From DQG towards DQG+T1+T2, one inequality at a time: carbonyl sulfide (OCS) with C–S at 2.3 Å, (8e, 8o)

The model geometry is linear, with these bond lengths in Å: C–O 1.16; C–S 1.56. From there C–S is set to 2.3 Å, the pieces moving rigidly. H is the Coulomb Hamiltonian of 8 electrons in the 8 natural orbitals of a ¹A₁ CASSCF/def2-SVP solution, with 11 inner orbitals (7 a₁, 2 b₁, 2 b₂) kept full. This finite model is defined by its integrals in double precision, and its lower bounds say nothing about the continuum.

Orbitals (C2v labels; main atomic weights):
1 (a₁): σ(C–O); O 2p 59%, C 2s 31%
2 (a₁): σ(C–S); C 2p 41%, C 2s 33%
3 (b₁), 4 (b₂): π(C–O); O 2p 72%, C 2p 27%
5 (b₁), 6 (b₂): π*(C–O); C 2p 66%, O 2p 26%
7 (a₁): σ*(C–O, C–S); S 3p 42%, C 2s 22%, non-valence 22%
8 (a₁): σ*(C–O, C–S); C 2p 38%, S 3p 17%, O 2s 12%, non-valence 17%

The determinant Φ with occupations |22220000⟩ lies at −509.9497 hartree. E is H's lowest singlet eigenvalue, in millihartree (mEh) from there, and −E will be called the correlation energy. Starting from the DQG lower bound, how much does each short violated inequality of type T1 or T2 buy?

Energy bounds are rounded outwards (lower ones down, upper ones up). The gaps and percentages that follow come from the printed numbers.

⟨H⟩ is linear in the one- and two-electron density matrices (the moments), so its minimum under conditions that every state obeys is a lower bound, here certified in interval arithmetic. The minimizing moments are called the optimum. With annihilators a, occupations n = a†a and their total N, ⟨B†B⟩ ≥ 0 for any linear combination B of monomials aa (D), a†a† (Q) or a†a (G). For aaa (T1) or a†aa (T2), the three-electron terms cancel in ⟨B†B + BB†⟩ ≥ 0. The moments are spin-invariant, and obey the sum rules ⟨X(N − 8)⟩ = ⟨XS_z⟩ = 0 for X = 1 or a†a.

Full CI (492 ¹A₁ functions) gives a state Ψ with the leading weights |22220000⟩ 0.927, |22111100⟩ 0.016, |22022000⟩ 0.011, |22200200⟩ 0.011, |12121010⟩ 0.0033, |12210110⟩ 0.0033 and occupations 1.980, 1.971, 1.949, 1.949, 0.054, 0.054, 0.022, 0.021. Ψ proves E ≤ −155.562 and is numerically exact, so a lower bound's gap to that is its own slack. DQG gives E ≥ −171.25, a gap of 10% of the correlation energy, and DQG+T1+T2 gives E ≥ −156.434 (0.56%, in 2.5 s). Each step below finds a few monomials that expose a violation in the last optimum, imposes the condition on all their combinations (a small block of its matrix), and minimizes again. Progress is given as a share of the way from DQG to DQG+T1+T2. Moments are uncertified, and those of the DQG optimum include the occupations 1.974, 1.966, 1.940, 1.940, 0.062, 0.062, 0.032, 0.026.

Step 1. The optimum violates T2 on orbitals 4 [π(C–O)] and 5, 6 [π*(C–O)]. Take B₁ = a†₅↓a₆↑a₄↓ and B₂ = a†₅↑a₆↑a₄↑ (braces are anticommutators).
rounded mean of | Ψ | DQG
{B₁†, B₁} = n₄↓(1−n₅↓)n₆↑ + (1−n₄↓)n₅↓(1−n₆↑) = n₅↓ − n₄↓n₅↓ + n₄↓n₆↑ − n₅↓n₆↑ | 0.0103 | 0.0060
{B₂†, B₂} = n₄↑(1−n₅↑)n₆↑ + (1−n₄↑)n₅↑(1−n₆↑) | 0.0033 | 0.0002
{B₁†, B₂} = −[n₆↑ + (1−n₆↑)]a†₄↓a†₅↑a₅↓a₄↑ = −a†₄↓a†₅↑a₅↓a₄↑ | −0.0023 | −0.0044
In the last column the cross term's size exceeds the Cauchy–Schwarz limit √(0.0060×0.0002) = 0.0011. For B = B₁ + 2B₂, ⟨B†B + BB†⟩ = 0.0060 + 4×0.0002 − 4×0.0044 = −0.0108, against 0.0143 in Ψ. Then E ≥ −171.19, up by 0.06, and 0.4% of the way.

Step 2. The optimum violates T1 on orbitals 2 [σ(C–S)] and 7, 8 [σ*(C–O, C–S)]. Take B₁ = a₈↓a₈↑a₂↑ and B₂ = a₇↓a₇↑a₂↑.
rounded mean of | Ψ | after step 1
{B₁†, B₁} = n₂↑n₈↑n₈↓ + (1−n₂↑)(1−n₈↑)(1−n₈↓) = 1 − n₂↑ − n₈↑ − n₈↓ + n₂↑n₈↑ + n₂↑n₈↓ + n₈↑n₈↓ | 0.0062 | 0.0035
{B₂†, B₂} = n₂↑n₇↑n₇↓ + (1−n₂↑)(1−n₇↑)(1−n₇↓) | 0.0074 | 0.0015
{B₁†, B₂} = [n₂↑ + (1−n₂↑)]a†₈↑a†₈↓a₇↓a₇↑ = a†₈↑a†₈↓a₇↓a₇↑ | 0.0035 | 0.0042
In the last column the cross term's size exceeds the Cauchy–Schwarz limit √(0.0035×0.0015) = 0.0023. For B = B₁ − B₂, ⟨B†B + BB†⟩ = 0.0035 + 0.0015 − 2×0.0042 = −0.0034, against 0.0066 in Ψ. Then E ≥ −171.12, up by 0.07, and 0.9% of the way.

Step 3. The optimum violates T1 on orbitals 1 [σ(C–O)], 2 [σ(C–S)], 3 [π(C–O)], 5 [π*(C–O)] and 7 [σ*(C–O, C–S)]. Take B₁ = a₅↑a₂↓a₁↑ and B₂ = a₇↑a₃↑a₂↓.
rounded mean of | Ψ | after step 2
{B₁†, B₁} = n₁↑n₂↓n₅↑ + (1−n₁↑)(1−n₂↓)(1−n₅↑) = 1 − n₁↑ − n₂↓ − n₅↑ + n₁↑n₂↓ + n₁↑n₅↑ + n₂↓n₅↑ | 0.0244 | 0.0240
{B₂†, B₂} = n₂↓n₃↑n₇↑ + (1−n₂↓)(1−n₃↑)(1−n₇↑) | 0.0056 | 0.0026
{B₁†, B₂} = −[n₂↓ + (1−n₂↓)]a†₁↑a†₅↑a₇↑a₃↑ = −a†₁↑a†₅↑a₇↑a₃↑ | −0.0093 | −0.0106
In the last column the cross term's size exceeds the Cauchy–Schwarz limit √(0.0240×0.0026) = 0.0079. For B = B₁ + 2B₂, ⟨B†B + BB†⟩ = 0.0240 + 4×0.0026 − 4×0.0106 = −0.0080, against 0.0096 in Ψ. Then E ≥ −171.10, up by 0.02, and 1.0% of the way.

Step 4. The optimum violates T1 on orbitals 1 [σ(C–O)], 2 [σ(C–S)], 4 [π(C–O)], 6 [π*(C–O)] and 7 [σ*(C–O, C–S)]. Take B₁ = a₆↑a₂↓a₁↑ and B₂ = a₇↑a₄↑a₂↓.
rounded mean of | Ψ | after step 3
{B₁†, B₁} = n₁↑n₂↓n₆↑ + (1−n₁↑)(1−n₂↓)(1−n₆↑) = 1 − n₁↑ − n₂↓ − n₆↑ + n₁↑n₂↓ + n₁↑n₆↑ + n₂↓n₆↑ | 0.0244 | 0.0243
{B₂†, B₂} = n₂↓n₄↑n₇↑ + (1−n₂↓)(1−n₄↑)(1−n₇↑) | 0.0056 | 0.0023
{B₁†, B₂} = −[n₂↓ + (1−n₂↓)]a†₁↑a†₆↑a₇↑a₄↑ = −a†₁↑a†₆↑a₇↑a₄↑ | −0.0093 | −0.0109
In the last column the cross term's size exceeds the Cauchy–Schwarz limit √(0.0243×0.0023) = 0.0075. For B = B₁ + 2B₂, ⟨B†B + BB†⟩ = 0.0243 + 4×0.0023 − 4×0.0109 = −0.0101, against 0.0096 in Ψ. Then E ≥ −171.03, up by 0.07, and 1.5% of the way.

Step 5. The optimum violates T2 on orbitals 3 [π(C–O)] and 5, 6 [π*(C–O)]. Take B₁ = a†₆↓a₅↑a₃↓ and B₂ = a†₆↑a₅↑a₃↑.
rounded mean of | Ψ | after step 4
{B₁†, B₁} = n₃↓n₅↑(1−n₆↓) + (1−n₃↓)(1−n₅↑)n₆↓ = n₆↓ + n₃↓n₅↑ − n₃↓n₆↓ − n₅↑n₆↓ | 0.0103 | 0.0057
{B₂†, B₂} = n₃↑n₅↑(1−n₆↑) + (1−n₃↑)(1−n₅↑)n₆↑ | 0.0033 | 0.0004
{B₁†, B₂} = −[n₅↑ + (1−n₅↑)]a†₃↓a†₆↑a₆↓a₃↑ = −a†₃↓a†₆↑a₆↓a₃↑ | −0.0023 | −0.0041
In the last column the cross term's size exceeds the Cauchy–Schwarz limit √(0.0057×0.0004) = 0.0015. For B = B₁ + 2B₂, ⟨B†B + BB†⟩ = 0.0057 + 4×0.0004 − 4×0.0041 = −0.0091, against 0.0143 in Ψ. Then E ≥ −170.99, up by 0.04, and 1.8% of the way.

Step 6. The optimum violates T2 on orbitals 2 [σ(C–S)], 3 [π(C–O)], 5 [π*(C–O)] and 7, 8 [σ*(C–O, C–S)]. Take B₁ = a†₅↓a₈↑a₇↑, B₂ = a†₃↓a₇↑a₂↑ and B₃ = a†₃↓a₈↑a₂↑.
rounded mean of | Ψ | after step 5
{B₁†, B₁} = (1−n₅↓)n₇↑n₈↑ + n₅↓(1−n₇↑)(1−n₈↑) = n₅↓ − n₅↓n₇↑ − n₅↓n₈↑ + n₇↑n₈↑ | 0.0231 | 0.0261
{B₂†, B₂} = n₂↑(1−n₃↓)n₇↑ + (1−n₂↑)n₃↓(1−n₇↑) | 0.0090 | 0.0051
{B₃†, B₃} = n₂↑(1−n₃↓)n₈↑ + (1−n₂↑)n₃↓(1−n₈↑) | 0.0077 | 0.0022
{B₁†, B₂} = −[n₇↑ + (1−n₇↑)]a†₃↓a†₈↑a₅↓a₂↑ = −a†₃↓a†₈↑a₅↓a₂↑ | 0.0065 | 0.0076
{B₁†, B₃} = [n₈↑ + (1−n₈↑)]a†₃↓a†₇↑a₅↓a₂↑ = a†₃↓a†₇↑a₅↓a₂↑ | −0.0014 | −0.0038
{B₂†, B₃} = [n₂↑(1−n₃↓) − (1−n₂↑)n₃↓]a†₇↑a₈↑ = (n₂↑ − n₃↓)a†₇↑a₈↑ | 0.0047 | 0.0039
For B = B₁ − 2B₂ + 2B₃, the last column gives ⟨B†B + BB†⟩ = 0.0261 + 4×0.0051 + 4×0.0022 − 4×0.0076 − 4×0.0038 − 8×0.0039 = −0.0215, against 0.0207 in Ψ. Then E ≥ −170.95, up by 0.04, and 2.0% of the way.

Step 7. The optimum violates T2 on orbitals 2 [σ(C–S)], 4 [π(C–O)] and 7, 8 [σ*(C–O, C–S)]. Take B₁ = a†₄↓a₇↑a₂↑ and B₂ = a†₄↓a₈↑a₂↑.
rounded mean of | Ψ | after step 6
{B₁†, B₁} = n₂↑(1−n₄↓)n₇↑ + (1−n₂↑)n₄↓(1−n₇↑) = n₄↓ − n₂↑n₄↓ + n₂↑n₇↑ − n₄↓n₇↑ | 0.0090 | 0.0049
{B₂†, B₂} = n₂↑(1−n₄↓)n₈↑ + (1−n₂↑)n₄↓(1−n₈↑) | 0.0077 | 0.0018
{B₁†, B₂} = [n₂↑(1−n₄↓) − (1−n₂↑)n₄↓]a†₇↑a₈↑ = (n₂↑ − n₄↓)a†₇↑a₈↑ | 0.0047 | 0.0048
In the last column the cross term's size exceeds the Cauchy–Schwarz limit √(0.0049×0.0018) = 0.0030. For B = B₁ − B₂, ⟨B†B + BB†⟩ = 0.0049 + 0.0018 − 2×0.0048 = −0.0029, against 0.0073 in Ψ. Then E ≥ −170.92, up by 0.03, and 2.2% of the way.

Step 8. The optimum violates T2 on orbitals 1 [σ(C–O)], 2 [σ(C–S)] and 5 [π*(C–O)]. Take B₁ = a†₂↓a₅↓a₁↑ and B₂ = a†₂↓a₅↓a₂↑.
rounded mean of | Ψ | after step 7
{B₁†, B₁} = n₁↑(1−n₂↓)n₅↓ + (1−n₁↑)n₂↓(1−n₅↓) = n₂↓ − n₁↑n₂↓ + n₁↑n₅↓ − n₂↓n₅↓ | 0.0076 | 0.0070
{B₂†, B₂} = n₂↑(1−n₂↓)n₅↓ + (1−n₂↑)n₂↓(1−n₅↓) | 0.0044 | 0.0013
{B₁†, B₂} = [(1−n₂↓)n₅↓ − n₂↓(1−n₅↓)]a†₁↑a₂↑ = −(n₂↓ − n₅↓)a†₁↑a₂↑ | −0.0022 | −0.0047
In the last column the cross term's size exceeds the Cauchy–Schwarz limit √(0.0070×0.0013) = 0.0030. For B = B₁ + 2B₂, ⟨B†B + BB†⟩ = 0.0070 + 4×0.0013 − 4×0.0047 = −0.0066, against 0.0164 in Ψ. Then E ≥ −170.89, up by 0.03, and 2.4% of the way.

Some later steps, taken in the same way:
step | type | the block's lowest eigenvalue | E ≥ | of the way | gap over −E
10 | T2 | −0.0023 | −170.66 | 4.0% | 9.7%
15 | T1 | −0.0015 | −170.22 | 7.0% | 9.4%
20 | T1 | −0.0014 | −169.96 | 8.7% | 9.3%
30 | T1 | −0.00086 | −169.59 | 11% | 9.0%
40 | T1 | −0.00034 | −169.07 | 15% | 8.7%

At step 10, withdrawing the block of step 1, 2, 3, 4, 5, 6, 7 or 8 would cost 0.01, 0.01, 0.07, 0.07, 0.01, 0.18, under 0.01 or 0.10 mEh. After step 40, the whole matrices still have an eigenvalue of −0.0065 in T1 and −0.010 in T2.